Local energies for the spin-1/2 XXZ model on a graph of six sites and nine bonds

The bonds ⟨ij⟩ are 1–2, 1–3, 2–4, 2–5, 3–4, 3–5, 4–5, 4–6, 5–6. H = Σ J [Δ SᵢᶻSⱼᶻ − SᵢˣSⱼˣ − SᵢʸSⱼʸ], in the sector whose total Sᶻ is N below its maximum. Enclose the lowest eigenvalue E₀ for
  (a) N = 2; J = 4 on 4–5 and 8 elsewhere; Δ = 1
  (b) N = 2; J = 4; Δ = −2
  (c) N = 2; J = 4 on 4–6, 5–6 and 8 elsewhere; Δ = 4

Bounds are rounded outwards (lower ones down, upper ones up). Percentages come from the rounded numbers as printed.

(a) No off-diagonal element is positive, so by Perron–Frobenius some ground state is nonnegative and has every symmetry. Up to the site permutations (2 3) and (4 5), the amplitudes (with their weights) are ψ₁ on ↓↓↑↑↑↑ (2), ψ₂ on ↓↑↑↓↑↑ (2), ψ₃ on ↓↑↑↑↑↓ (1), ψ₄ on ↑↓↓↑↑↑ (1), ψ₅ on ↑↓↑↓↑↑ (4), ψ₆ on ↑↓↑↑↑↓ (2), ψ₇ on ↑↑↑↓↓↑ (1), ψ₈ on ↑↑↑↓↑↓ (2). The weight w counts the configurations that share an amplitude. H is symmetric for the squared norm Σ wψ², and ⟨H⟩ = Σ wψ(Hψ)/Σ wψ². On the amplitudes, H acts as
  (Hψ)₁ = 5ψ₁ − 8ψ₂ − 4ψ₄
  (Hψ)₂ = −8ψ₁ − 7ψ₂ − 4ψ₃ − 8ψ₅
  (Hψ)₃ = −8ψ₂ + ψ₃ − 8ψ₆
  (Hψ)₄ = −8ψ₁ − 7ψ₄ − 16ψ₅
  (Hψ)₅ = −4ψ₂ − 4ψ₄ − 3ψ₅ − 4ψ₆ − 4ψ₇
  (Hψ)₆ = −4ψ₃ − 8ψ₅ − 3ψ₆ − 8ψ₈
  (Hψ)₇ = −16ψ₅ − 7ψ₇ − 8ψ₈
  (Hψ)₈ = −8ψ₆ − 4ψ₇ + ψ₈
The row sums are −7, −27, −15, −31, −19, −23, −31, −11, so E₀ ≥ −31 (Gershgorin).

For any positive ψ, the lowest level is a weighted average of the entry-by-entry ratios Hψ/ψ, as the overlap of ψ with that nonnegative ground state shows. So the least ratio is a lower bound (Barta), while ⟨H⟩ is an upper bound. ψ = (1, 2, 2, 3, 2, 2, 3, 2) gives Hψ = (−23, −46, −30, −61, −46, −46, −69, −26), with ratios of about −23, −23, −15, −20.33, −23, −23, −23, −13. The least gives E₀ ≥ −23, and ⟨H⟩ = (−46 − 184 − 60 − 183 − 368 − 184 − 207 − 104)/(2 + 8 + 4 + 9 + 16 + 8 + 9 + 8) = −167/8 = −20.875.

ψ = (7, 14, 9, 18, 13, 11, 18, 7) gives Hψ = (−149, −294, −191, −390, −283, −229, −390, −153), with ratios of about −21.29, −21, −21.22, −21.67, −21.77, −20.82, −21.67, −21.86. The least gives E₀ ≥ −153/7 ≥ −21.8572, and ⟨H⟩ = (−2086 − 8232 − 1719 − 7020 − 14716 − 5038 − 7020 − 2142)/(98 + 392 + 81 + 324 + 676 + 242 + 324 + 98) ≤ −21.4644.

Hence −21.8572 ≤ E₀ ≤ −21.4644, a gap of 2.7% of the trial energy's depth below the best unsymmetrized configuration (at −7). Numerically (uncertified) E₀ ≈ −21.4736, so the lower bound has 98% of the slack.

(b) Now
  (Hψ)₁ = −6ψ₁ − 4ψ₂ − 2ψ₄
  (Hψ)₂ = −4ψ₁ + 4ψ₂ − 2ψ₃ − 4ψ₅
  (Hψ)₃ = −4ψ₂ − 2ψ₃ − 4ψ₆
  (Hψ)₄ = −4ψ₁ + 6ψ₄ − 8ψ₅
  (Hψ)₅ = −2ψ₂ − 2ψ₄ − 2ψ₆ − 2ψ₇
  (Hψ)₆ = −2ψ₃ − 4ψ₅ + 2ψ₆ − 4ψ₈
  (Hψ)₇ = −8ψ₅ + 6ψ₇ − 4ψ₈
  (Hψ)₈ = −4ψ₆ − 2ψ₇ − 4ψ₈
The row sums are −12, −6, −10, −6, −8, −8, −6, −10, so E₀ ≥ −12.

ψ = (5, 3, 4, 3, 3, 4, 3, 4) gives Hψ = (−48, −28, −36, −26, −26, −28, −22, −38), with ratios of about −9.6, −9.33, −9, −8.67, −8.67, −7, −7.33, −9.5. The least gives E₀ ≥ −48/5 = −9.6, and ⟨H⟩ = (−480 − 168 − 144 − 78 − 312 − 224 − 66 − 304)/(50 + 18 + 16 + 9 + 36 + 32 + 9 + 32) = −888/101 ≤ −8.7920.

ψ = (18, 9, 9, 9, 7, 7, 6, 8) gives Hψ = (−162, −82, −82, −74, −62, −64, −52, −72), with ratios of about −9, −9.11, −9.11, −8.22, −8.86, −9.14, −8.67, −9. The least gives E₀ ≥ −64/7 ≥ −9.1429, and ⟨H⟩ = (−5832 − 1476 − 738 − 666 − 1736 − 896 − 312 − 1152)/(648 + 162 + 81 + 81 + 196 + 98 + 36 + 128) = −6404/715 ≤ −8.9566.

Hence −9.1429 ≤ E₀ ≤ −8.9566, a gap of 6.3% of the trial energy's depth below the best unsymmetrized configuration (at −6). Numerically E₀ ≈ −8.9606, so the lower bound has 98% of the slack.

(c) Now
  (Hψ)₁ = 16ψ₁ − 8ψ₂ − 4ψ₄
  (Hψ)₂ = −8ψ₁ − 28ψ₂ − 2ψ₃ − 8ψ₅
  (Hψ)₃ = −4ψ₂ + 16ψ₃ − 8ψ₆
  (Hψ)₄ = −8ψ₁ − 32ψ₄ − 16ψ₅
  (Hψ)₅ = −4ψ₂ − 4ψ₄ − 12ψ₅ − 2ψ₆ − 4ψ₇
  (Hψ)₆ = −4ψ₃ − 4ψ₅ − 8ψ₈
  (Hψ)₇ = −16ψ₅ − 16ψ₇ − 4ψ₈
  (Hψ)₈ = −8ψ₆ − 2ψ₇ + 4ψ₈
The row sums are 4, −46, 4, −56, −26, −16, −36, −6, so E₀ ≥ −56.

ψ = (1, 3, 1, 6, 2, 1, 2, 1) gives Hψ = (−32, −110, −4, −232, −70, −20, −68, −8), with ratios of about −32, −36.67, −4, −38.67, −35, −20, −34, −8. The least gives E₀ ≥ −116/3 ≥ −38.6667, and ⟨H⟩ = (−64 − 660 − 4 − 1392 − 560 − 40 − 136 − 16)/(2 + 18 + 1 + 36 + 16 + 2 + 4 + 2) = −2872/81 ≤ −35.4567.

ψ = (3, 7, 1, 20, 5, 1, 4, 1) gives Hψ = (−88, −262, −20, −744, −186, −32, −148, −12), with ratios of about −29.33, −37.43, −20, −37.2, −37.2, −32, −37, −12. The least gives E₀ ≥ −262/7 ≥ −37.4286, and ⟨H⟩ = (−528 − 3668 − 20 − 14880 − 3720 − 64 − 592 − 24)/(18 + 98 + 1 + 400 + 100 + 2 + 16 + 2) ≤ −36.8854.

Hence −37.4286 ≤ E₀ ≤ −36.8854, a gap of 11% of the trial energy's depth below the best unsymmetrized configuration (at −32). Numerically E₀ ≈ −36.9854, so the lower bound has 82% of the slack.